Lowest level of a decomino with free and repulsive walls

· · A B ·
· C D E F
G H I J ·

In the union of these 10 unit squares, a particle has the energy ∫|∇ψ|² + ∮αψ², so that ∂ψ/∂n + αψ = 0 on the boundary. Here α = 3 along the bottom of GHIJ, the top of AB and the top of F; and α = 0 (free, or Neumann) on every other wall. Bound the lowest eigenvalue λ, in the continuum. Then bound the probabilities of some well-occupied squares.

Bounds, including those on probabilities, are rounded outwards (lower ones down, upper ones up). Gaps and the probabilities' ranges come from the printed bounds.

A constant ψ gives λ ≤ (3×7)/10 = 21/10. Along a straight run of squares, the energy per unit probability is at least the lowest level of an interval with the same length and end coefficients.

direction | runs | length | α at the ends | level ≥
along x | AB | 2 | 0, 0 | 0
along x | CDEF, GHIJ | 4 | 0, 0 | 0
along y | ADI, BEJ | 3 | 3, 3 | 0.741
along y | CH | 2 | 0, 3 | 0.455
along y | F, G | 1 | 0, 3 | 1.421

No square's two runs are cheaper than C's, so slicing gives λ ≥ 0.455.

From above, try a piecewise bilinear ψ with these corner values:

 ·  ·  4  3  3  ·
 · 18 14 11  6  2
 8 12 13 11  9  8
 3  3  4  3  3  ·

Summed over A to J, ∫|∇ψ|² = (514 + 244 + 112 + 40 + 96 + 168 + 334 + 492 + 448 + 304)/6 = 1376/3 and ∫ψ² = (2560 + 1306 + 7360 + 5422 + 3126 + 1488 + 1684 + 2550 + 2386 + 1672)/36 = 14777/18. The integral of ψ² is 244/3 where α = 3. So λ ≤ 12648/14777 ≤ 0.8560.

Hersch's method gives each shared edge its own number p, and adds p∫ψ² over that edge to the energy on one side and −p∫ψ² on the other, which changes nothing in total. Each square then separates into intervals with these Robin coefficients at their ends (α at walls), and λ is at least the lowest square's level. The table gives each interval's two coefficients and its ground state, with rounded constants and coordinates measured within the square, and adds up the exact levels, each rounded down.

square | x ends: ground state | y ends: ground state | level ≥
A | (0, 0.2): cos(0.433x) | (−0.48, 3): sin(0.759(1−y) + 0.25) | 0.187 + 0.576 = 0.763
B | (−0.2, 0): cosh(0.463(1−x)) | (−0.27, 3): sin(0.986(1−y) + 0.32) | −0.215 + 0.972 = 0.757
C | (0, 0.24): cos(0.471x) | (0.65, 0): cos(0.729(1−y)) | 0.221 + 0.530 = 0.751
D | (−0.24, 0.17): cosh(0.337(1−x) + 0.56) | (0.46, 0.48): cos(0.933y − 0.46) | −0.114 + 0.870 = 0.756
E | (−0.17, 0.55): cos(0.504x + 0.33) | (0.26, 0.27): cos(0.712y − 0.35) | 0.253 + 0.507 = 0.760
F | (−0.55, 0): cosh(0.817(1−x)) | (0, 3): cos(1.19y) | −0.668 + 1.421 = 0.753
G | (0, −0.55): cosh(0.817x) | (3, 0): cos(1.19(1−y)) | −0.668 + 1.421 = 0.753
H | (0.55, 0.06): cos(0.729x − 0.65) | (3, −0.65): sin(0.472y + 0.16) | 0.531 + 0.222 = 0.753
I | (−0.06, 0.22): cos(0.373x + 0.16) | (3, −0.46): sin(0.785y + 0.26) | 0.139 + 0.615 = 0.754
J | (−0.22, 0): cosh(0.487(1−x)) | (3, −0.26): sin(0.995y + 0.32) | −0.238 + 0.989 = 0.751

Hence λ ≥ 0.751, set by C and J. Subdividing tightens this. Each row below uses the optimal p on its grid for the lower bound, and Rayleigh–Ritz with piecewise biquadratic functions for the upper one. Graded parts grow as 1:3:5:… from both ends.

parts per side | numbers p | functions | lower | upper | gap/upper | time
1 | 12 | 57 | 0.756 | 0.783 | 3.4% | 6 ms
2 equal | 64 | 193 | 0.766 | 0.779 | 1.7% | 10 ms
4 graded | 288 | 705 | 0.7733 | 0.7768 | 0.45% | 20 ms
8 graded | 1216 | 2689 | 0.77549 | 0.77639 | 0.12% | 80 ms
16 graded | 4992 | 10497 | 0.77610 | 0.77634 | 0.031% | 0.4 s

Add a potential ±v where the ground state has probability P. As a trial state it gives λ(±v) ≤ λ ± vP, so with λ ≤ 0.77634, Hersch's lower bounds on λ(+v) and λ(−v) confine P.

place | v | λ(+v) ≥ | λ(−v) ≥ | proved range of P | best trial state
C | 0.05 | 0.78847 | 0.76295 | 24.2% to 26.8% | 25.5%
D | 0.1 | 0.79384 | 0.75763 | 17.5% to 18.8% | 18.1%
E | 0.1 | 0.78681 | 0.76453 | 10.4% to 11.9% | 11.1%
H | 0.2 | 0.79201 | 0.75855 | 7.8% to 8.9% | 8.4%